Frustrating spins 1 on an 8-site fragment of the triangular lattice

All 8 sites have spin s = 1. H = Σ J Sᵢ·Sⱼ over 9 bonds:
J = 1 on 1–4, 2–3, 3–4, 4–5, 5–6, 6–7, 6–8
J = x on 1–3, 5–8
As x rises from 0, bound the first point x* at which the ground state's total spin changes.

Bounds are rounded outwards (lower ones down, upper ones up), and the intercepts and slopes of the states' lines are rounded up. Percentages come from the printed bounds.

Write H = A + xB. For x ≤ 0, Lieb–Mattis applies to the sublattices {1,3,5,7,8} and {2,4,6}, of spins 5×1 = 5 and 3×1 = 3, so S = 2. Let E be the lowest energy with S = 2, and F that of the other 8 sectors. Certified diagonalization (<0.1 s) gives, at x = 0:
S | multiplets | energy ≥ | slope ⟨B⟩ ≤
0 | 91 | −8.279 | 0.466
1 | 232 | −8.963 | 1.258
2 | 280 | −9.457 | 1.738
3 | 238 | −8.780 | 1.672
4 | 154 | −7.211 | 1.864
5 | 76 | −4.532 | 1.869
The 3 sectors left out have energy ≥ −1.353.

Split B into solvable pieces:
  S₁·S₃ ≥ −1×(1 + 1) = −2
  S₅·S₈ ≥ −1×(1 + 1) = −2
So B ≥ −2 − 2 = −4. By Weyl, F ≥ −8.963 − 4x while E's state at x = 0 gives E ≤ −9.456 + 1.738x, so x* ≥ 0.493/5.738 ≥ 0.0859.

E and F are concave, so they lie above their chords and below their states' lines ⟨A⟩ + x⟨B⟩. The spin holds while one of E's lines is under F's chords, and has changed once one of F's lines is under E's chords. A coarse scan first finds the spin changed at x = 1, so start there.
x = 1: E ≥ −8.797 with line −7.288 − 1.507x, and F ≥ −9.184 (S = 0) with line −7.168 − 2.015x.
  −9.456 + 1.738x minus F's chord is −0.493 at 0 and 1.466 at 1, so x* ≥ 1×0.493/1.959 ≥ 0.25.
  −7.168 − 2.015x minus E's chord is 2.289 at 0 and −0.386 at 1, so x* ≤ 1×2.289/2.675 ≤ 0.86.
x = 0.5: E ≥ −8.705 with line −9.237 + 1.068x, and F ≥ −8.63 (S = 1) with line −8.616 − 0.025x.
  [0, 0.5] is safe: at worst, at 0.5, −8.703 < −8.630.
  −9.237 + 1.068x minus F's chord is −0.073 at 0.5 and 1.015 at 1, so x* ≥ 0.5 + 0.5×0.073/1.088 ≥ 0.53.
  −7.168 − 2.015x minus E's chord is 0.5295 at 0.5 and −0.386 at 1, so x* ≤ 0.5 + 0.5×0.5295/0.9155 ≤ 0.79.
x = 0.7: E ≥ −8.574 with line −8.671 + 0.14x, and F ≥ −8.708 (S = 1) with line −8.138 − 0.813x.
  −9.237 + 1.068x minus F's chord is −0.073 at 0.5 and 0.2186 at 0.7, so x* ≥ 0.5 + 0.2×0.073/0.2916 ≥ 0.550.
  −8.138 − 0.813x minus E's chord is 0.1605 at 0.5 and −0.1331 at 0.7, so x* ≤ 0.5 + 0.2×0.1605/0.2936 ≤ 0.610.
x = 0.58: E ≥ −8.631 with line −9.075 + 0.769x, and F ≥ −8.643 (S = 1) with line −8.466 − 0.302x.
  −9.075 + 0.769x minus F's chord is −0.0605 at 0.5 and 0.01402 at 0.58, so x* ≥ 0.5 + 0.08×0.0605/0.07452 ≥ 0.5649.
  −8.466 − 0.302x minus E's chord is 0.088 at 0.5 and −0.01016 at 0.58, so x* ≤ 0.5 + 0.08×0.088/0.09816 ≤ 0.5718.
x = 0.57: E ≥ −8.638 with line −9.1003 + 0.8113x, and F ≥ −8.6393 (S = 1) with line −8.4882 − 0.2649x.
  −9.1003 + 0.8113x minus F's chord is −0.06465 at 0.5 and 0.001441 at 0.57, so x* ≥ 0.5 + 0.07×0.06465/0.066091 ≥ 0.5684.
  −8.4882 − 0.2649x minus E's chord is 0.08435 at 0.5 and −0.001193 at 0.57, so x* ≤ 0.5 + 0.07×0.08435/0.085543 ≤ 0.5691.

So 0.5684 ≤ x* ≤ 0.5691. The width is 0.12% of the lower end, and Weyl's bound reached 15% of that end. To first order in x, S = 0 would cross at (−8.279 + 9.457)/(1.738 − 0.466) ≈ 0.926. Classical spins start to cant near 0.500. Further diagonalization finds a ground state with S = 1 at x = 0.571; S = 0 at x = 1; S = 1 at x = 1.5, 2 and 3; S = 0 at x = 5 and 10.